A moment bootstrap for the attractive Hubbard model on the diamond lattice at n = 2/3

Spin-½ electrons move on an infinite three-dimensional lattice with sites A and B in each cell. Each cell's bonds, with the far end's cell offset in brackets, are A–B, B–A(1,0,0), B–A(0,1,0), B–A(0,0,1). Each site has four bonds.

  H = −Σ_bonds t T_ij + Σ_sites U d_i,

with T_ij = Σ_σ (c†_iσ c_jσ + h.c.), n_i = n_i↑ + n_i↓ and d_i = n_i↑ n_i↓. Here t = 1 and U = −4. There are n = 2/3 electrons per site, or 4/3 per cell, and e is the ground-state energy per site. Which families of operators raise the lower bound on e most?

Bounds on e are rounded outwards (lower ones down, upper ones up). Gaps and percentages come from the rounded bounds.

For any operators O_a, the matrix ⟨O_a† O_b⟩ is positive semidefinite. The expectation values (moments) of a ground state averaged over the symmetries of H obey this. So the least energy of all symmetric moments that do, and that have the given density, is a lower bound, which a sum of squares certifies. Sites are named by position, so B100 is site B of cell (1,0,0). The equation of motion
  [c↑(A111), H] = −[c↑(B011) + c↑(B101) + c↑(B110) + c↑(B111)] − 4 n↓(A111) c↑(A111)
suggests which O to try.

Positive density matrices on single bonds, kept throughout, give e ≥ −3.4155. At that optimum the amplitudes g = ⟨c†_i↑ c_j↑⟩ around a site have Σg² = 4 × 0.3234² ≈ 0.418, above Pauli's limit ⟨n↑⟩(1 − ⟨n↑⟩) = 0.333 × 0.667 ≈ 0.222. Operators are taken from windows: those of radius 0 to 2, counted in bonds, around the sites A000 B000 A001 A010 hold 4, 14 and 38 sites. Taking as O every c_i and c†_i in the largest window gives −2.8006. That optimum has Σg² = 4 × 0.200² ≈ 0.160. The site is empty, spin up, spin down or doubly occupied with probabilities 0.633, 0.0335, 0.0335 and 0.300, for which Cauchy–Schwarz allows 0.0335(√0.633 + √0.300)² ≈ 0.060, so no state has these moments. Adding b_iσ = (2n_i,−σ − 1)c_iσ gives −2.3000. With windows of radius 0, 1 and 2 this bound is −2.7747, −2.3473 and −2.3000.

Upper bounds come from trial states. Uncorrelated sites, filled at random so as to minimize just the on-site terms, have energy −4/3. A BCS state (on-site pair amplitudes up to 0.31) gives e ≤ −2.0794. Separate rods holding 3/4 of the bonds, in matrix-product states of bond dimension 50, give e ≤ −1.9644. A gap is the distance from a lower bound to −2.0794, relative to the energy −4/3 + 2.0794 ≈ 0.7461 gained over the uncorrelated sites.

Each round now tries every remaining family and keeps the best. One-site operators fill the window of radius 2, and the others that of radius 1, which has 13 bonds. Here a pair i, j is a bond; a triple i, j, k is any three connected sites; ñ_i = n_i − 1; S is the spin. Adjoints and all spin components are included. The 4-site ρ is the density matrix of the sites A000 B000 A001 A010. A ground state also has ⟨[H, O]⟩ = 0, which is tried for number-conserving O of low degree whose equation needs no new moments. Trials above a size limit were skipped. Each entry is the rise of the rounded lower bound, in percent of the distance 0.2206 from −2.3000 to the upper bound, and 0 stands for anything under 0.05.
family | new moments at first | round 1 | round 2 | round 3 | round 4 | round 5 | round 6
{n_i, n_i², S_i, c†_i c_j} | 132 | 0 | 0 | 0 | 0 | 0 | 0
{c_i c_i, c_i c_j} | 43 | 0 | 0 | 0.1 | 0.1 | 0.1 | 0.1
ñ_i c_j | 78 | 13.1 | kept | kept | kept | kept | kept
S_i c_j | 96 | 9.9 | 3.4 | 3.5 | kept | kept | kept
c†_i c_j c_j | 78 | 2.8 | 5.7 | kept | kept | kept | kept
S_i S_j | 20 | 0 | 0 | 0 | 0 | 0 | 0
S_i b_j | 96 | 0.9 | 2.4 | 0.7 | 0.5 | 0.6 | 0.6
ñ_i b_j | 78 | 1.9 | 2.8 | 1.5 | 1.0 | 0.9 | kept
c†_i c_j c_k | 824 | 1.6 | 2.8 | not tried | not tried | not tried | not tried
4-site ρ | 195 | 0 | 0 | 0.3 | 0.8 | 0.7 | 0.6
⟨[H, O]⟩ = 0 | 0 | 0 | 0 | 0 | 2.3 | kept | kept
Once ñ_i c_j is in, the gain from c†_i c_j c_j grows from 2.8% to 5.7%. Once S_i c_j is in, the gain from ⟨[H, O]⟩ = 0 grows from 0% to 2.3%. Most of what S_i b_j offered in round 2 is also supplied by c†_i c_j c_j.

In the ladder each row adds to those above it. The last columns are some uncertified means at one optimum. Sums and limits use their unrounded values.
added | moments | largest matrix | seconds for this solve alone | lower bound | gap | d_i | T_ij | S_i·S_j | Σg² | its Cauchy–Schwarz limit
bonds only | 10 | 4 | <0.1 | −3.4155 | 179% | 0.207 | 1.294 | −0.189 | 0.418 | 0.179
c_i | 25 | 38 | <0.1 | −2.8006 | 97% | 0.300 | 0.800 | −0.050 | 0.160 | 0.060
b_i | 58 | 76 | 0.1 | −2.3000 | 30% | 0.225 | 0.699 | −0.051 | 0.122 | 0.161
ñ_i c_j | 136 | 102 | 0.2 | −2.2710 | 26% | 0.216 | 0.704 | −0.063 | 0.124 | 0.171
c†_i c_j c_j | 240 | 128 | 0.5 | −2.2585 | 24% | 0.211 | 0.708 | −0.054 | 0.125 | 0.176
S_i c_j | 388 | 154 | 1 | −2.2507 | 23% | 0.210 | 0.706 | −0.036 | 0.125 | 0.177
⟨[H, O]⟩ = 0 | 388 | 154 | 1 | −2.2456 | 22% | 0.205 | 0.714 | −0.038 | 0.127 | 0.181
ñ_i b_j | 543 | 180 | 2 | −2.2436 | 22% | 0.203 | 0.716 | −0.038 | 0.128 | 0.182
4-site ρ | 707 | 180 | 3 | −2.2422 | 22% | 0.201 | 0.718 | −0.039 | 0.129 | 0.184
A spin with four neighbours has Σ_j S_i·S_j ≥ −1.5. In the row 'c_i', a site holds a spin with probability 0.067, which allows −0.101, yet the sum is −0.200. The later rows respect this to 0.01.

From the bound −2.2422 after round 6, leaving out c_i costs 0.1943; b_i costs 0.0667; c†_i c_j c_j costs 0.0173; ñ_i c_j costs 0.0156; S_i c_j costs 0.0116; ⟨[H, O]⟩ = 0 costs 0.0044; ñ_i b_j costs 0.0019; 4-site ρ costs 0.0014.

The gap 0.1628 of the best bound splits among the terms of H by the difference of their uncertified means:
term | coefficient per site | mean in the bound | in the best trial state | part of the gap
d_i | −4 | 0.20141 | 0.20383 | −0.0097
T_ij | −2 | 0.71823 | 0.63205 | 0.1724
These approximate parts add up to 0.1627.

Result: −2.2422 ≤ e ≤ −2.0794, a gap of 22%.